Ising model on the triangular bilayer: how to share the energy among clusters

The infinite triangular bilayer consists of the integer points (x, y, z) with z = 0 or 1, with metric R² = x² + xy + y² + z². Each site has a spin σ = ±1, and H = Σ J σᵢσⱼ, counting each pair once, with couplings labelled by symmetry class.

class | R² | example | pairs per site
1 | 1 | (0,0,0) to (1,0,0), Δz = 0 | 3
1′ | 1 | (0,0,0) to (0,0,1), Δz = ±1 | 1/2
2 | 2 | (0,0,0) to (1,0,1) | 3
3 | 3 | (0,0,0) to (1,1,0) | 3

Bound the ground-state energy per site, E₀, for (J₁, J₁′, J₂, J₃) = (3, 2, −1, 1), (4, 1, 4, 2) and (5, 4, −2, −1).

With spatial averages C = ⟨σᵢσⱼ⟩, the energy per site is E = 3J₁C₁ + (1/2)J₁′C₁′ + 3J₂C₂ + 3J₃C₃. If a cluster's energy ε averages to E over its symmetry images, then E₀ ≥ min ε. Equal shares divide each coefficient by the number of such terms in the cluster. Optimized shares, from a linear program, move weight between terms that are congruent under the lattice's symmetries. Consistent marginals also allow differences of congruent products that are not in H, which average to zero too. Every bound is checked exactly on all states. The clusters need not be nested, and a site's letter also stands for its value.

sites | cluster | terms in C₁, C₁′, C₂, C₃ | states up to symmetry
5 | a (1,−1,0), b (−1,0,0), c (0,0,0), d (0,1,0), e (0,0,1) | 3, 1, 3, 3 | 16
8 | a (1,−1,0), b (−1,0,0), c (0,0,0), d (0,1,0), e (0,−1,1), f (0,0,1), g (1,0,1), k (−1,1,1) | 6, 1, 12, 6 | 46
12 | a (1,0,0), b (2,0,0), c (0,1,0), d (2,1,0), e (0,2,0), f (1,2,0), g (1,0,1), k (2,0,1), l (0,1,1), m (2,1,1), o (0,2,1), p (1,2,1) | 12, 6, 12, 12 | 237
14 | a (1,0,0), b (2,0,0), c (0,1,0), d (1,1,0), e (2,1,0), f (0,2,0), g (1,2,0), k (1,0,1), l (2,0,1), m (0,1,1), o (1,1,1), p (2,1,1), r (0,2,1), s (1,2,1) | 24, 7, 24, 12 | 904

The 5-site cluster can be checked by hand. The table below lists its states up to symmetry and a flip of all spins, with their sums of the terms in C₁, C₁′, C₂, C₃, and their energies.
For (3, 2, −1, 1), equal shares for (C₁, C₁′, C₂, C₃) are (3, 1, −1, 1), which gives ε₁ ≥ −10.
For (4, 1, 4, 2), equal shares are (4, 1/2, 4, 2), which gives ε₂ ≥ −35/2.
For (5, 4, −2, −1), equal shares are (5, 2, −2, −1), which gives ε₃ ≥ −26.

abcde | sums of its terms | ε₁ | 2ε₂ | ε₃
+++++ | 3, 1, 3, 3 | 10 | 61 | 8
++++− | 3, −1, −3, 3 | 14 | 11 | 16
+++−+ | 1, 1, 1, −1 | 2 | 13 | 6
+++−− | 1, −1, −1, −1 | 2 | −5 | 6
++−++ | −3, −1, 3, 3 | −10 | 11 | −26
++−+− | −3, 1, −3, 3 | −2 | −35 | −10
++−−+ | −1, −1, 1, −1 | −6 | −5 | −8
++−−− | −1, 1, −1, −1 | −2 | −19 | 0

For (3, 2, −1, 1), take σ = −1 only where y + z ≡ 0 mod 2 (4-site cell). Its moments (C₁, C₁′, C₂, C₃) are (−1/3, −1, 1/3, −1/3), so E₀ ≤ −6. The table gives a lowest state of each cluster under equal shares, and its lower bounds. Gaps, in brackets, are relative to the ordering energy (a uniformly random configuration’s energy minus this one’s), 6. Consistent marginals gain nothing over optimized shares on these clusters. An entry “same” repeats the bound to its left.

sites | lowest state | equal | optimized
5 | ++−++ | −10 (67%) | same
8 | ++−+−+−− | −7 (17%) | −6
12 | +−−++−−++−−+ | −10 (67%) | same
14 | ++−−−++−−+++−− | −6 | same

So E₀ = −6. On 8 sites equal shares pick ++−+−+−−, which, averaged over the cluster's symmetries, gives ⟨af⟩ = 1 but ⟨ae⟩ = −1, although these are congruent.

For (4, 1, 4, 2), take σ = −1 only where y ≡ 0 mod 2 (4-site cell). Its moments are (−1/3, 1, −1/3, −1/3), so E₀ ≤ −19/2. Gaps, in brackets, are relative to the ordering energy, 19/2. Optimized shares and consistent marginals gain nothing on these clusters.

sites | lowest state | equal
5 | ++−+− | −35/2 (84%)
8 | ++−−−−++ | −19/2
12 | +−−++−+−−++− | −35/2 (84%)
14 | ++−−−++++−−−++ | −19/2

So E₀ = −19/2.

For (5, 4, −2, −1), take σ = −1 only at (0,0,0), (0,1,0), (1,0,1), with periods (1,1,0), (−1,2,0) (6-site cell). Its moments are (−1/3, −1, 1/3, 1), so E₀ ≤ −12. Gaps, in brackets, are relative to the ordering energy, 12. Consistent marginals gain nothing over optimized shares on these clusters.

sites | lowest state | equal | optimized
5 | ++−++ | −26 (117%) | same
8 | ++−+−+−− | −20 (67%) | −18 (50%)
12 | +−−++−−++−−+ | −26 (117%) | same
14 | +−−+++−−++−−−+ | −31/2 (29%) | −12

So E₀ = −12.

The linear programs for the two largest clusters took 0.07 s on 12 sites and 0.3 s on 14 sites.